Which occupied and virtual blocks of T1 and T2 matter: 10 electrons in 8 orbitals of aminoacetonitrile with its N1–H6 bond stretched to 1.65 Å

Aminoacetonitrile (C₂H₄N₂, SMILES NCC#N, with its heavy atoms numbered from the left), with its N1–H6 bond stretched from 1.01 to 1.65 Å. Bond lengths in Å: C3–N4 1.14; N1–H5 1.02. We keep 10 electrons in 8 localized RHF/6-31G orbitals, and freeze the other 20. Filled in the mean field: 1 = σ(N1–H5), 2 = σ(N1–H6), 3 = sp(N4), 4 = π(C3–N4), 5 = sp(N1). Empty: 6 = π*(C3–N4), 7 = σ*(N1–H6), 8 = σ*(N1–H5).

H = Σ h_pq E_pq + ½ Σ (pq|rs)(E_pq E_rs − δ_qr E_ps), where E_pq = a_p†a_q + b_p†b_q, and a and b annihilate up and down electrons. Our bounds are for this finite model, defined by these rounded integrals, with h_pq = h_qp, (pq|rs) = (qp|rs) = (rs|pq) and all others zero. Repulsion integrals under 8 were replaced by their mean field. All energies are in millihartree.
h11 = −4123, h22 = −3359, h33 = −3136, h44 = −2981, h55 = −3763, h66 = −2640, h77 = −3043, h88 = −2971, h12 = −112, h14 = −10, h15 = −168, h17 = −34, h18 = −469, h23 = −1, h24 = −8, h25 = −97, h27 = −634, h28 = 1, h34 = −1, h35 = 3, h45 = −4, h46 = 172, h56 = −55, h57 = −22, h58 = −30, h67 = 1, h68 = 11, h78 = −2
(11|11) = 770, (11|22) = 424, (11|33) = 143, (11|44) = 181, (11|55) = 521, (11|66) = 190, (11|77) = 426, (11|88) = 680, (22|22) = 530, (22|33) = 141, (22|44) = 174, (22|55) = 450, (22|66) = 181, (22|77) = 529, (22|88) = 390, (33|33) = 766, (33|44) = 482, (33|55) = 132, (33|66) = 503, (33|77) = 138, (33|88) = 141, (44|44) = 520, (44|55) = 167, (44|66) = 529, (44|77) = 169, (44|88) = 174, (55|55) = 753, (55|66) = 178, (55|77) = 460, (55|88) = 493, (66|66) = 561, (66|77) = 176, (66|88) = 182, (77|77) = 566, (77|88) = 394, (88|88) = 664
(12|12) = 28, (15|15) = 33, (17|17) = 27, (18|18) = 170, (25|25) = 31, (27|27) = 181, (28|28) = 16, (34|34) = 43, (36|36) = 57, (46|46) = 159, (57|57) = 32, (58|58) = 30, (78|78) = 17
(11|15) = 15, (11|18) = 58, (11|25) = −13, (11|27) = 152, (11|28) = 24, (11|46) = 28, (11|56) = 25, (11|57) = −15, (11|58) = 33, (22|12) = 32, (22|17) = 25, (22|18) = 86, (22|25) = 26, (22|27) = 30, (22|46) = 24, (22|56) = 18, (22|57) = 26, (22|58) = −11, (33|45) = 10, (33|46) = −172, (33|56) = −20, (44|15) = −9, (44|27) = 10, (44|46) = −33, (44|56) = −19, (55|15) = 40, (55|17) = −8, (55|18) = 137, (55|25) = 16, (55|27) = 167, (55|28) = −20, (55|46) = 27, (55|56) = 39, (55|78) = −28, (66|15) = −9, (66|18) = 8, (66|27) = 14, (66|46) = −21, (66|56) = −20, (77|12) = 25, (77|17) = 20, (77|18) = 99, (77|25) = 20, (77|27) = 9, (77|46) = 23, (77|56) = 19, (77|57) = 22, (77|58) = −8, (88|12) = −9, (88|15) = 8, (88|18) = 9, (88|27) = 137, (88|28) = 21, (88|46) = 25, (88|56) = 23, (88|57) = −8, (88|58) = 28
(12|17) = 26, (12|18) = 17, (12|25) = 9, (12|28) = 11, (12|57) = 11, (12|78) = 16, (15|18) = 16, (15|58) = 23, (17|25) = 10, (17|28) = 13, (17|57) = 12, (17|78) = 18, (18|27) = 60, (18|28) = −16, (18|56) = 10, (18|58) = −10, (18|78) = −8, (25|57) = 30, (25|58) = −9, (27|56) = 11, (27|78) = −9, (28|78) = 15, (34|36) = −46, (45|46) = −9, (57|58) = −9

We want the energy E of the lowest singlet to within 0.3, using only some blocks of the three-index conditions. A block takes each factor from one class of the mean field's orbitals: occupied (o), {1,2,3,4,5}; virtual (v), {6,7,8}. The variational 2-RDM (two-electron reduced density matrix) lower bound, or bootstrap, is a semidefinite program. Its unknowns are the one- and two-body moments (expectation values), and it minimizes ⟨H⟩ under conditions that the true state meets. The moments that it finds, the minimizer, need not be those of any state. They can be taken real, and averaged over spin rotations. We start with the sum rules ⟨N⟩ = 10, ⟨E_pq N⟩ = 10⟨E_pq⟩ and ⟨S²⟩ = 0, and with ⟨O†O⟩ ≥ 0 for every O that removes two electrons (the P condition), adds two (Q) or moves one (G). At each step we try further conditions, shortlist them, and from that list keep the cheapest that meets the target, or else the cheapest that gains at least three quarters as much as the best. A new block can be a matrix of its own, or share one with other blocks, which adds the entries between them. If it joins the last matrix that we kept, we count only the rise in cost.

For orbital 1, say, α1 = a1†a1, β1 = b1†b1, α1′ = 1 − α1, n1 = E11, m1 = 2 − n1, S1 is its spin, and z1 and d1 project on zero and double occupation. A configuration lists the number of electrons in each orbital. The upper bound comes from a truncated configuration-interaction (CI) trial state, here multireference CISD (up to two electrons moved from 22222000, 20222020 or 22202200), at −20492.765. Its main configurations, with their weights rounded down, are 22222000 89.9%, 20222020 5.5%, 22202200 2.6%, 02222002 0.68%, 11222011 0.24%, 21221020 0.16%. We build several such states with the help of full CI, which is affordable here, and pick one with a small error. Full CI also guides the search, by showing how much is left to gain. Numbers are computed in floating point unless they are called proved. Proved bounds are rounded outwards. Unproved energies and gains can be off by 1 in their last digit, as we round them so that they add up. Working uses the printed numbers, an expectation value given without working uses the unrounded moments, and a 0 may be a small number rounded.

Step 1. P, Q and G give −20496.033, which leaves a gap of 3.268. We show a few of the moments, rounded, in units of 10⁻⁵. We mostly pick ones that differ a lot from the trial state's, or that a test below depends on.
moment | meaning | trial state | minimizer
d8 | σ*(N1–H5) doubly occupied | 864 | 1022
m1n8 | holes in σ(N1–H5) times electrons in σ*(N1–H5) | 3436 | 3975
n6n7 | electrons in π*(C3–N4) times electrons in σ*(N1–H6) | 747 | 3747
n6n8 | electrons in π*(C3–N4) times electrons in σ*(N1–H5) | 119 | 2031
E51² | a pair from σ(N1–H5) to sp(N1) | 361 | 705
E71E82 | electrons from σ(N1–H5) to σ*(N1–H6) and from σ(N1–H6) to σ*(N1–H5) | −539 | −2892
E82E17 | electrons from σ(N1–H6) to σ*(N1–H5) and from σ*(N1–H6) to σ(N1–H5) | 3 | −172
Against the trial state, the minimizer changes the terms of H that move no electrons by +4.76. Among the others, it saves most on moving two electrons from σ(N1–H5) and σ(N1–H6) to σ*(N1–H6) and σ*(N1–H5) (−1.91), then a pair from σ(N1–H5) to σ*(N1–H5) (−1.70), then a pair from sp(N1) to σ*(N1–H5) (−0.80).
With K = n6 + n7 + n8 electrons excited, ⟨K(K − 1)⟩/⟨K⟩ would be 1 for double excitations alone. It is 1.10 in the trial state and 1.64 in the minimizer, whose excitations come in larger bunches.

To find the numbered tests, we scan thousands of simple three-index inequalities at the minimizer, and pick a few that it breaks, favouring short ones with a large estimated gain.

Erdahl's T2 condition is ⟨O†O + OO†⟩ ≥ 0 for any sum O of products of a creator followed by two annihilators. The three-body terms cancel.
(1) This tests the amplitude for moving two electrons from σ(N1–H6) and σ*(N1–H6) to σ(N1–H5) and σ*(N1–H5) with the T2 operators u = b8†a7a8, v = b2†a1a8 and w = b2†a2a7, writing (u,v) for ⟨u†v + vu†⟩.
(u,u) = ⟨α7α8β8′ + α7′α8′β8⟩ = ⟨½ n8 − d8 + ⅔ S7·S8⟩ = ½(2285) − 1022 + ⅔(−193) ≈ −8.2, which is already impossible
(v,v) = ⟨α1β2′α8 + α1′β2α8′⟩ = ⟨½ m1 − ¼ m1m2 − ¼ m1n8 + ¼ m2n8 + ⅓ S1·S2 + ⅓ S1·S8 + ⅓ S2·S8⟩ = ½(2097) − ¼(1180) − ¼(3975) + ¼(1160) + ⅓(−165) + ⅓(−142) + ⅓(118) = −13.25, which is already impossible
(w,w) = ⟨α2β2′α7 + α2′β2α7′⟩ = ⟨½ m2 − z2 + ⅔ S2·S7⟩ = ½(12308) − 5919 + ⅔(−155) ≈ 132
(u,v) = ⟨−a1†b8†b2a7⟩ = ⟨−⅙ E12E87 − ⅓ E82E17⟩ = −⅙(−179) − ⅓(−172) ≈ 87
(u,w) = ⟨a2†b8†b2a8⟩ = ⟨−⅔ S2·S8⟩ = −⅔(118) ≈ −79
(v,w) = ⟨a1†a8†a7a2⟩ = ⟨⅙ E12E87 − ⅙ E82E17⟩ = ⅙(−179) − ⅙(−172) ≈ −1.2
For O = 4u − 3v + w, (O,O) = 16(−8.2) + 9(−13.25) + 132 − 24(87) + 8(−79) − 6(−1.2) ≈ −2831, which is impossible. The trial state gives 614.

T1 is like T2, but for products of three annihilators.
(2) This tests the amplitude for moving a pair from σ(N1–H5) to sp(N1) with the T1 operators u = a1b1a8 and v = a5b5a8.
(u,u) = ⟨α1β1α8 + α1′β1′α8′⟩ = ⟨½ n8 + z1 − ½ m1n8⟩ = ½(2285) + 894 − ½(3975) = 49
(v,v) = ⟨α5β5α8 + α5′β5′α8′⟩ = ⟨½ n8 + z5 − ½ m5n8⟩ = ½(2285) + 249 − ½(692) = 1045.5
(u,v) = ⟨a5†b5†b1a1⟩ = ⟨½ E51²⟩ = ½(705) = 352.5
For O = 4u − v, (O,O) = 16(49) + 1045.5 − 8(352.5) = −990.5, which is impossible. The trial state gives 699.

A condition's cost is its number of Lagrange multipliers: one for an equation or inequality, and r(r + 1)/2 for each spin block with r rows, which makes 6304 for P, Q and G. Its least eigenvalue is that of its matrix at the current minimizer, in the moments' units, with a row for each distinct product of operators. Its gain is the rise in the bound when we add it and solve again.
condition | cost | least eigenvalue | gain
T1 on ooo | 875 | 90906 | 0.000
T1 on oov | 3315 | −146 | 0.307
T1 on ovv | 1155 | −155 | 0.152
T1 on vvv | 37 | 91026 | 0.000
T2 on o†oo | 9150 | −43 | 0.014
T2 on o†ov | 14175 | −274 | 0.663
T2 on o†vv | 1155 | 90864 | 0.000
T2 on v†oo | 3315 | 90757 | 0.000
T2 on v†ov | 5130 | −240 | 0.424
T2 on v†vv | 423 | −86 | 0.015
We keep T2 on o†ov, and the gap falls to 2.605.

Step 2. The unit is now 10⁻⁴.
moment | meaning | trial state | minimizer
d8 | σ*(N1–H5) doubly occupied | 86 | 99
m4n8 | holes in π(C3–N4) times electrons in σ*(N1–H5) | 11 | 136
n6n8 | electrons in π*(C3–N4) times electrons in σ*(N1–H5) | 12 | 185
n7n8 | electrons in σ*(N1–H6) times electrons in σ*(N1–H5) | 52 | 146
E71E82 | electrons from σ(N1–H5) to σ*(N1–H6) and from σ(N1–H6) to σ*(N1–H5) | −54 | −241
⟨K(K − 1)⟩/⟨K⟩ is 1.46, against 1.10 in the trial state.

(3) This tests the amplitude for moving two electrons from σ(N1–H5) and σ*(N1–H6) to σ(N1–H6) and σ*(N1–H5) with the T2 operators u = b8†a1a8 and v = b7†a2a8.
(u,u) = ⟨α1α8β8′ + α1′α8′β8⟩ = ⟨½ n8 − d8 + ⅔ S1·S8⟩ = ½(222) − 99 + ⅔(−14) ≈ 2.7
(v,v) = ⟨α2β7′α8 + α2′β7α8′⟩ = ⟨½ n8 + ¼ m2n7 − ¼ m2n8 − ¼ n7n8 + ⅓ S2·S7 + ⅓ S2·S8 + ⅓ S7·S8⟩ = ½(222) + ¼(2436) − ¼(110) − ¼(146) + ⅓(−13) + ⅓(8) + ⅓(−15) ≈ 649
(u,v) = ⟨−a2†b8†b7a1⟩ = ⟨−⅓ E21E87 − ⅙ E81E27⟩ = −⅓(−389) − ⅙(314) ≈ 77
For O = 9u − v, (O,O) = 81(2.7) + 649 − 18(77) ≈ −518, which is impossible. The trial state gives 349.

(4) This tests the amplitude for moving two electrons from σ(N1–H5) and σ*(N1–H6) to σ(N1–H6) and σ*(N1–H5) with the T2 operators u = E78a1, v = E21a1 and w = E28a8.
(u,u) = ⟨n8 + ½ m1n7 − ½ m1n8 − ½ n7n8 − 2 S7·S8⟩ = 46
(v,v) = ⟨½ m2 + z1 − ½ m1m2⟩ = 660
(w,w) = ⟨1 − ½ m2 − n8 + d8 + ½ m2n8⟩ = 9314
(u,v) = ⟨½ E21E87⟩ = −194
(u,w) = ⟨−½ E71E82 − ½ E81E72⟩ = 581
(v,w) = ⟨½ E81²⟩ = −890
For O = 20u + 5v − w, (O,O) = 400(46) + 25(660) + 9314 + 200(−194) − 40(581) − 10(−890) = −8926, which is impossible. The trial state gives 14023.

From here on we list a block on its own only if its least eigenvalue is negative, and among the six lowest for single blocks. We try only a few shared matrices: up to five that add a block to the last matrix that we kept and, from step 3, up to two that pair new blocks of the other type, T1 or T2. Where there are more to choose from, we compare their least eigenvalues, and favour low ones. We solve with 14 conditions, and list 10.
condition | cost | least eigenvalue | gain
T1 on oov | 3315 | −11 | 0.277
T1 on ovv | 1155 | −2.2 | 0.001
T2 on o†oo | 9150 | −0.40 | 0.000
T2 on v†ov | 5130 | −14 | 0.299
T2 on v†vv | 423 | −10 | 0.032
T2 on o†ov and o†oo in one matrix | 31650 | −10 | 0.174
T2 on o†ov and o†vv in one matrix | 9030 | −3.7 | 0.062
T2 on o†ov and v†oo in one matrix | 16815 | −19 | 0.585
T2 on o†ov and v†ov in one matrix | 22005 | −23 | 0.736
T2 on o†ov and v†vv in one matrix | 5148 | −23 | 0.509
The last addition has cut the gain of T1 on ovv from 0.152 to 0.001. We keep T2 on o†ov and v†oo in one matrix, and the gap falls to 2.020.

Step 3.
moment | meaning | trial state | minimizer
d8 | σ*(N1–H5) doubly occupied | 86 | 96
m5 | holes in sp(N1) | 58 | 88
n6n8 | electrons in π*(C3–N4) times electrons in σ*(N1–H5) | 12 | 68
E21E87 | electrons from σ(N1–H5) to σ(N1–H6) and from σ*(N1–H6) to σ*(N1–H5) | −290 | −355
E71E82 | electrons from σ(N1–H5) to σ*(N1–H6) and from σ(N1–H6) to σ*(N1–H5) | −54 | −169

(5) This tests the amplitude for moving two electrons from σ(N1–H5) and σ*(N1–H6) to σ(N1–H6) and σ*(N1–H5) with the T2 operators u = b8†a1a8, v = b7†a7a8 and w = b7†a2a8.
(u,u) = ⟨α1α8β8′ + α1′α8′β8⟩ = ⟨½ n8 − d8 + ⅔ S1·S8⟩ = ½(215) − 96 + ⅔(−15) = 1.5
(v,v) = ⟨α7β7′α8 + α7′β7α8′⟩ = ⟨½ n7 − d7 + ⅔ S7·S8⟩ = ½(1301) − 619 + ⅔(−14) ≈ 22.2
(w,w) = ⟨α2β7′α8 + α2′β7α8′⟩ = ⟨½ n8 + ¼ m2n7 − ¼ m2n8 − ¼ n7n8 + ⅓ S2·S7 + ⅓ S2·S8 + ⅓ S7·S8⟩ = ½(215) + ¼(2416) − ¼(79) − ¼(111) + ⅓(−16) + ⅓(8) + ⅓(−14) ≈ 657
(u,v) = ⟨−a7†b8†b7a1⟩ = ⟨−⅙ E81n7 − ⅓ E71E87⟩ = −⅙(−60) − ⅓(20) ≈ 3.3
(u,w) = ⟨−a2†b8†b7a1⟩ = ⟨−⅓ E21E87 − ⅙ E81E27⟩ = −⅓(−355) − ⅙(308) = 67
(v,w) = ⟨−a7†a2β7 + a7†a2α8⟩ = ⟨−½ E72n7 + ⅙ E72n8 − ⅙ E82E78⟩ = −½(87) + ⅙(12) − ⅙(1) ≈ −42
For O = 8u − 2v − w, (O,O) = 64(1.5) + 4(22.2) + 657 − 32(3.3) − 16(67) + 4(−42) ≈ −504, which is impossible. The trial state gives 299.

(6) This tests the amplitude for moving two electrons from σ(N1–H5) and σ*(N1–H6) to σ(N1–H6) and σ*(N1–H5) with the T2 operators u = E82a8, v = n8a2 and w = E81a7.
(u,u) = ⟨n8 − d8 − 2 S2·S8⟩ = 215 − 96 − 2(8) = 103
(v,v) = ⟨n8 + 2 d8⟩ = 215 + 2(96) = 407
(w,w) = ⟨n7 − ½ m1n7 + ½ m1n8 − ½ n7n8 − 2 S1·S8⟩ = 1301 − ½(92) + ½(374) − ½(111) − 2(−15) = 1416.5
(u,v) = ⟨−½ n8 − d8⟩ = −½(215) − 96 = −203.5
(u,w) = ⟨½ E21E87⟩ = ½(−355) = −177.5
(v,w) = ⟨½ E81E27⟩ = ½(308) = 154
For O = 13u + 6v + w, (O,O) = 169(103) + 36(407) + 1416.5 + 156(−203.5) + 26(−177.5) + 12(154) = −1037.5, which is impossible. The trial state gives 1387.

We solve with 14 conditions, and list 10.
condition | cost | least eigenvalue | gain
T1 on oov | 3315 | −10 | 0.349
T1 on ovv | 1155 | −7.5 | 0.027
T2 on v†ov | 5130 | −15 | 0.299
T2 on v†vv | 423 | −15 | 0.077
T2 on o†ov, v†oo and o†oo in one matrix | 42525 | −8.3 | 0.258
T2 on o†ov, v†oo and o†vv in one matrix | 12855 | −5.2 | 0.151
T2 on o†ov, v†oo and v†ov in one matrix | 30105 | −20 | 1.004
T2 on o†ov, v†oo and v†vv in one matrix | 7443 | −26 | 0.768
T1 on oov and ovv in one matrix | 8295 | −16 | 0.654
T1 on oov and vvv in one matrix | 3982 | −11 | 0.362
The last addition has raised the gain of T1 on oov from 0.277 to 0.349. We keep T2 on o†ov, v†oo and v†vv in one matrix, and the gap falls to 1.252.

Step 4. The unit is now 10⁻⁵.
moment | meaning | trial state | minimizer
m5 | holes in sp(N1) | 584 | 837
m4m5 | holes in π(C3–N4) times holes in sp(N1) | 34 | 114
m5n7 | holes in sp(N1) times electrons in σ*(N1–H6) | 777 | 1175
E65n6 | an electron from sp(N1) to π*(C3–N4), times electrons in π*(C3–N4) | −5 | 39
E81E72 | electrons from σ(N1–H5) to σ*(N1–H5) and from σ(N1–H6) to σ*(N1–H6) | −8329 | −9067
Against the trial state, the minimizer changes the terms of H that move no electrons by +3.48. Among the others, it saves most on moving two electrons from σ(N1–H5) and σ(N1–H6) to σ*(N1–H6) and σ*(N1–H5) (−0.94), then an electron from σ(N1–H6) to σ*(N1–H6) (−0.73), then a pair from σ(N1–H5) to σ*(N1–H5) (−0.50).

(7) This tests the amplitude for moving an electron from sp(N1) to π*(C3–N4) with the T2 operators u = b5†a4a6 and v = b6†a4a6.
(u,u) = ⟨α4β5′α6 + α4′β5α6′⟩ = ⟨½ m4 − ¼ m4m5 − ¼ m4n6 + ¼ m5n6 + ⅓ S4·S5 + ⅓ S4·S6 + ⅓ S5·S6⟩ = ½(5768) − ¼(114) − ¼(11513) + ¼(184) + ⅓(−1) + ⅓(−10) + ⅓(−49) = 3.25
(v,v) = ⟨α4α6β6′ + α4′α6′β6⟩ = ⟨½ n6 − d6 + ⅔ S4·S6⟩ = ½(6114) − 3014 + ⅔(−10) ≈ 36
(u,v) = ⟨b6†b5α4′ − b6†b5α6⟩ = ⟨−½ E65n6 + ⅓ E65m4 − ⅙ E64E45⟩ = −½(39) + ⅓(−3) − ⅙(10) ≈ −22.2
For O = 2u + v, (O,O) = 4(3.25) + 36 + 4(−22.2) ≈ −40, which is impossible. The trial state gives 18.1.

We solve with 12 conditions, and list 5.
condition | cost | least eigenvalue | gain
T2 on o†ov, v†oo, v†vv and o†oo in one matrix | 46350 | −53 | 0.301
T2 on o†ov, v†oo, v†vv and o†vv in one matrix | 14205 | −27 | 0.150
T2 on o†ov, v†oo, v†vv and v†ov in one matrix | 32940 | −193 | 0.680
T1 on oov and ovv in one matrix | 8295 | −124 | 0.242
T1 on ooo and oov in one matrix | 7490 | −12 | 0.011
We keep T2 on o†ov, v†oo, v†vv and v†ov in one matrix, and the gap falls to 0.572.

Step 5. The unit is now 10⁻⁴.
moment | meaning | trial state | minimizer
m5 | holes in sp(N1) | 58 | 70
n7 | electrons in σ*(N1–H6) | 1245 | 1264
m5n7 | holes in sp(N1) times electrons in σ*(N1–H6) | 78 | 93
E81² | a pair from σ(N1–H5) to σ*(N1–H5) | −1721 | −1743
E81E72 | electrons from σ(N1–H5) to σ*(N1–H5) and from σ(N1–H6) to σ*(N1–H6) | −833 | −863

We solve with 10 conditions, and list 4.
condition | cost | least eigenvalue | gain
T2 on o†ov, v†oo, v†vv, v†ov and o†oo in one matrix | 59850 | −3.0 | 0.251
T2 on o†ov, v†oo, v†vv, v†ov and o†vv in one matrix | 18930 | −1.9 | 0.099
T1 on ooo and ovv in one matrix | 3980 | −1.1 | 0.020
T1 on oov and ovv in one matrix | 8295 | −0.65 | 0.004
We keep T2 on o†ov, v†oo, v†vv, v†ov and o†oo in one matrix, and the gap falls to 0.321.

Step 6. The unit is now 10⁻⁵.
moment | meaning | trial state | minimizer
m5 | holes in sp(N1) | 584 | 653
n7 | electrons in σ*(N1–H6) | 12454 | 12585
m5n7 | holes in sp(N1) times electrons in σ*(N1–H6) | 777 | 875
E63² | a pair from sp(N4) to π*(C3–N4) | −7234 | −7499
E81² | a pair from σ(N1–H5) to σ*(N1–H5) | −17207 | −17396

We solve with 8 conditions, and list 3.
condition | cost | least eigenvalue | gain
T2 on o†ov, v†oo, v†vv, v†ov, o†oo and o†vv in one matrix | 25305 | −5.2 | 0.059
T1 on ooo and ovv in one matrix | 3980 | −4.0 | 0.008
T1 on oov and ovv in one matrix | 8295 | 2.5 | 0.000
We keep T2 on o†ov, v†oo, v†vv, v†ov, o†oo and o†vv in one matrix, and the gap falls to 0.262.

T2′ extends T2 by letting each of its two squares add its own single annihilators, on any of the same orbitals, to O.
These six additions cost 156528, and meet the target. For comparison, P, Q and G would leave 1.585 with all of T1 at a cost of 15792, or 0.262 with all of T2′ at a cost of 164856.

For the conditions that we kept, the Lagrange multipliers write H as a constant plus terms with nonnegative expectation values (a sum-of-squares certificate, too long to print). Rounding them and the trial state, checking in exact arithmetic and rounding the result outwards proves −20493.027 ≤ E ≤ −20492.764.
Evaluating the certificate in the trial state shows where the remaining gap is, rounded so as to add up: 0.011 in Q, 0.034 in G and 0.217 in T2 on o†ov, v†oo, v†vv, v†ov, o†oo and o†vv in one matrix. The other condition has under 0.001. Full CI gives −20492.977, so 0.212 of the gap is the trial state's own error.